Testing whether energies add for a cosh-type well on the line

(a) A particle on the line has H = −d²/dx² + V with V = (1/2) cosh⁴x − 8 sech⁴x (ħ²/2m = 1). E₀ is its lowest energy. The ground state has no node, so work among even states. Put y = sech²x ∈ (0, 1], so that y′ = −2y tanh x, tanh²x = 1 − y and V = 1/(2y²) − 8y². Let e₁ and e₂ be the corresponding energies with V replaced by V₁ = −8y² and by V₂ = 1/(2y²). Prove or refute the claim E₀ ≥ e₁ + e₂.
(b) As in (a), with V = 2 cosh⁴x − 8 sech⁴x (which becomes 2/y² − 8y²), V₁ = 2/y² and V₂ = −8y².

Bounds are rounded outwards (lower ones down, upper ones up). Percentages and bounds on e₁ + e₂ come from the rounded numbers as printed.

(a) Adding the two Hamiltonians counts the kinetic energy twice, so the claim is not automatic. For real W(x), integrating ‖ψ′ + Wψ‖² by parts gives H = A†A + U, with A = d/dx + W and U = V + W′ − W². As A†A ≥ 0, H ≥ inf U, and a number lies under U if the difference can be written with no negative term.

For V₁. With W = (a + by) tanh x, U = −a² + (a² − 2ab + a − 2b)y + (2ab − b² + 3b − 8)y² + b²y³, and inf U is largest near a = 2.20 and b = 0.980. For W = (11/5 + y) tanh x,
  W′ = y/5 + 3y² and W² = 121/25 − 11y/25 − 17y²/5 − y³
  U = −121/25 + 16y/25 − 8y²/5 + y³
  U + 121/25 = 16y/25 − 8y²/5 + y³ = y(y − 4/5)² ≥ 0
so e₁ ≥ −121/25 = −4.84.

For V₂. With W = (a/y + b) tanh x, U = (1/2 − a²)/y² + (a² − 2ab + 2a)/y + 2ab − b² − a + (b² + b)y, and inf U is largest near a = 0.707 and b = 0.775. For W = (2/(3y) + 5/6) tanh x,
  W′ = 4/(3y) − 2/3 + 5y/6 and W² = 4/(9y²) + 2/(3y) − 5/12 − 25y/36
  U = 1/(18y²) + 2/(3y) − 1/4 + 55y/36
  y²(U − 37/20) = 1/18 + 2y/3 − 21y²/10 + 55y³/36 = (55/36)y(y − 189/275)² + (1/18 − 907y/16500) ≥ 0
so e₂ ≥ 37/20 = 1.85.

For V. The state ψ = (sech x)^a has ⟨yⁿ⁺¹⟩/⟨yⁿ⟩ = 2(a + n)/(2a + 2n + 1), and kinetic energy a²/(2a + 1). So ⟨H⟩ = a²/(2a + 1) + (2a − 1)(2a − 3)/(8(a − 1)(a − 2)) − 32a(a + 1)/((2a + 1)(2a + 3)), which has a minimum near a = 3.67, and a = 4 gives E₀ ≤ 16/9 + 35/48 − 640/99 = −6269/1584 < −3.95.

So E₀ ≤ −3.95 < −2.99 ≤ e₁ + e₂, and the claim is false. Numerically (uncertified) e₁ ≈ −4.817, e₂ ≈ 2.008 and E₀ ≈ −3.989, so the sum is off by 34% of the zero-point energy (3.51).

(b) For V₁. With W = (a/y + b) tanh x, U = (2 − a²)/y² + (a² − 2ab + 2a)/y + 2ab − b² − a + (b² + b)y, and inf U is largest near a = 1.41 and b = 1.11. For W = (7/(5y) + 6/5) tanh x,
  W′ = 14/(5y) − 7/5 + 6y/5 and W² = 49/(25y²) + 7/(5y) − 48/25 − 36y/25
  U = 1/(25y²) + 7/(5y) + 13/25 + 66y/25
  y²(U − 221/50) = 1/25 + 7y/5 − 39y²/10 + 66y³/25 = (y − 3/4)²(3/50 + 66y/25) + 1/160 + y/200 ≥ 0
so e₁ ≥ 221/50 = 4.42.

For V₂. With W = ay tanh x, U = −2ay + (−a² + 3a − 8)y² + a²y³, and inf U is largest near a = 2.89. For W = 3y tanh x,
  W′ = 9y² − 6y and W² = 9y² − 9y³
  U = −6y − 8y² + 9y³
  U + 43/8 = 43/8 − 6y − 8y² + 9y³ = 9y(y − 5/6)² + 7(y − 7/8)² + 1/64 ≥ 0
so e₂ ≥ −43/8 > −5.38.

For V. The state ψ = (sech x)^a has ⟨yⁿ⁺¹⟩/⟨yⁿ⟩ = 2(a + n)/(2a + 2n + 1), and kinetic energy a²/(2a + 1). So ⟨H⟩ = a²/(2a + 1) + (2a − 1)(2a − 3)/(2(a − 1)(a − 2)) − 32a(a + 1)/((2a + 1)(2a + 3)), which has a minimum near a = 4.61, and a = 5 gives E₀ ≤ 25/11 + 21/8 − 960/143 = −2077/1144 < −1.81.

So E₀ ≤ −1.81 < −0.96 ≤ e₁ + e₂, and the claim is false. Numerically (uncertified) e₁ ≈ 4.551, e₂ ≈ −4.817 and E₀ ≈ −1.863, so the sum is off by 39% of the zero-point energy (4.14).